Local-energy lower bounds in the S sector of charges −2, −1, +4 with masses 4, 1, 1

Particles 1, 2 and 3 have charges −2, −1, +4 and masses 4, 1, 1, and move in continuous space. With ħ = 1,
H = p₁²/8 + p₂²/2 + p₃²/2 − 8/r₁ − 4/r₂ + 2/r₁₂,
where r₁ and r₂ are measured from particle 3 and p₃ = −p₁ − p₂.
The S sector has L = 0 and even parity. Its continuum starts at E∞ = −25.6, the 1s energy of the pair (1, 3), whose reduced mass is 0.8. Bound the bottom E₁ of its spectrum from below without knowing any higher level, with gaps relative to the binding energy B = E∞ − E₁.

Bounds and the final range are rounded outwards (lower ends down, upper ends up). Gaps come from the printed numbers.

Barta's inequality. Take φ = exp(−S), which needn't be normalizable. Writing ψ = φf gives ⟨H⟩ = ∫ |φ|² Σᵢ|∇ᵢf|²/(2mᵢ) + ⟨Hφ/φ⟩, so E₁ is at least the infimum of the local energy Hφ/φ = V + Σᵢ(ΔᵢS − |∇ᵢS|²)/(2mᵢ). The poles of the potential V cancel if S's slope in each distance is exactly that pair's reduced mass times its attraction, here 0.8 × 8, 0.5 × 4 and −0.8 × 2. That gives S₀ = 6.4r₁ + 2r₂ − 1.6r₁₂ and, with θᵢ the angle at particle i,
Hφ/φ = −31.2 + 2.56 cos θ₁ + 3.2 cos θ₂ − 12.8 cos θ₃.
This is least on a straight line, since a stationary triangle would need all three cosines' coefficients to share a strict sign. With particle 1, 2 or 3 in the middle it is −43.36, −44.64 or −12.64, so E₁ ≥ −44.64. Dropping the repulsion and p₃² gives −136, which is worse. From above, 140 Hylleraas terms give E₁ ≤ −27.1741, which sets the scale B ≈ 1.574.

Cubic corrections. Take S = S₀ + P/(ℓ² + r₁² + r₂²) with ℓ = 0.6, where the cubic P leaves those slopes unchanged wherever two particles meet. Hφ/φ is concave in P, so the best P solves a convex problem. Its terms were dropped one at a time, always the one least missed on a sample of triangles. The table admits them in the reverse order, and gives the best bound so far:
term added | E₁ ≥ | gap/B
r₁₂² | −44.64 | 11
r₁³ | −43.4 | 10
r₂(r₁² − r₁₂²) | −36.67 | 6.0
r₂³ | −35.96 | 5.6
[r₁r₂(r₁ + r₂ − r₁₂) + r₁₂(r₁² + r₂²)/2] | −35.69 | 5.4
r₁(r₂² − r₁₂²) | −35.57 | 5.3
r₁₂³ | −32.35 | 3.3
r₁² | −32.15 | 3.2
r₂² | −31.59 | 2.8
r₁₂(r₁² − r₂²) | −31.57 | 2.8
With all the terms, ℓ = 0.1 gives −35.64, ℓ = 0.3 gives −32.62, ℓ = 1 gives −32.47 and ℓ = 3 gives −38.3.

Certificates. Clearing denominators turns Hφ/φ − E into a polynomial of degree 11, and its Bernstein coefficients are checked to be nonnegative on boxes of size and shape that cover all triangles, however large. With P's coefficients rounded, which can cost a little,
P = 1.4r₁₂² − 2r₁³ − 0.61r₂(r₁² − r₁₂²) proves E₁ ≥ −36.81;
P = 1.32r₁₂² − 2.96r₁³ − 1.89r₂³ − 1.65r₁₂³ − 1.74r₁(r₂² − r₁₂²) − 2.5r₂(r₁² − r₁₂²) + 3.04[r₁r₂(r₁ + r₂ − r₁₂) + r₁₂(r₁² + r₂²)/2] proves E₁ ≥ −32.38;
P = 0.596r₁² + 0.292r₂² + 1.24r₁₂² − 2.87r₁³ − 1.68r₂³ − 1.38r₁₂³ − 1.41r₁(r₂² − r₁₂²) − 2.25r₂(r₁² − r₁₂²) + 2.48[r₁r₂(r₁ + r₂ − r₁₂) + r₁₂(r₁² + r₂²)/2] proves E₁ ≥ −31.73. On a few triangles, the local energy of S₀ compares as follows with that for the last P, whose three parts use the unrounded slopes:
r₁, r₂, r₁₂ | Hφ/φ for S₀ | S's three slopes | V | terms linear in S | quadratic term | Hφ/φ
0.2, 0.4, 0.4 | −31.0 | 6.25, 1.54, 0.766 | −45.0 | 45.1 | −30.9 | −30.8
0.2, 0.4, 0.6 | −12.6 | 6.22, 1.79, 1.02 | −46.6667 | 43.7261 | −20.2646 | −23.2052
0.2, 1, 0.8 | −43.4 | 6.42, 0.0892, 1.39 | −41.5 | 42.0 | −25.5 | −25.0
0.4, 0.2, 0.2 | −44.6 | 5.15, 2.17, −0.197 | −30.0 | 36.8 | −32.7 | −25.9
0.4, 0.6, 0.8 | −23.4 | 5.29, 1.22, 1.18 | −24.2 | 15.5 | −20.6 | −29.3
0.6, 0.8, 1 | −27.1 | 4.72, 1.12, 1.11 | −16.3 | 8.9 | −17.7 | −25.1
0.8, 1, 0.2 | −43.4 | 5.33, 1.44, −0.734 | −4.0 | 7.5 | −27.8 | −24.3
1, 0.4, 0.8 | −38.2 | 3.26, 2.55, 0.687 | −15.50 | 17.78 | −18.83 | −16.55

What holds the cubic bound down at ℓ = 0.6. The dual optimum (uncertified) is a distribution over the triangles where Hφ/φ is least. Each row merges nearby triangles and shows the heaviest:
weight | r₁, r₂, r₁₂
50% | 0.245, 0.663, 0.775
14% | 0.062, 0.402, 0.340 (flat)
14% | infinitely large, as 1.00 : 1.00 : ≈ 0 (flat)
12% | 0.198, 0.198, ≈ 0 (flat)
6% | 0.284, ≈ 0, 0.284 (flat)
4% | infinitely large, as ≈ 0 : 1.00 : 1.00 (flat)
< 1% | all others

Higher degrees. Take S = S₀ + P/(ℓ² + r₁² + r₂²)ⁿ, with P of degree 2n + 1 and ℓ from a coarse scan:
n | coefficients | ℓ | E₁ ≥ | gap/B | seconds
1 | 10 | 0.6 | −31.57 | 2.8 | 2
2 | 40 | 0.4 | −27.641 | 0.30 | 9
3 | 98 | 0.3 | −27.2443 | 0.045 | 70
So −27.2443 ≤ E₁ ≤ −27.1741. The binding energy lies between 1.5741 and 1.6443.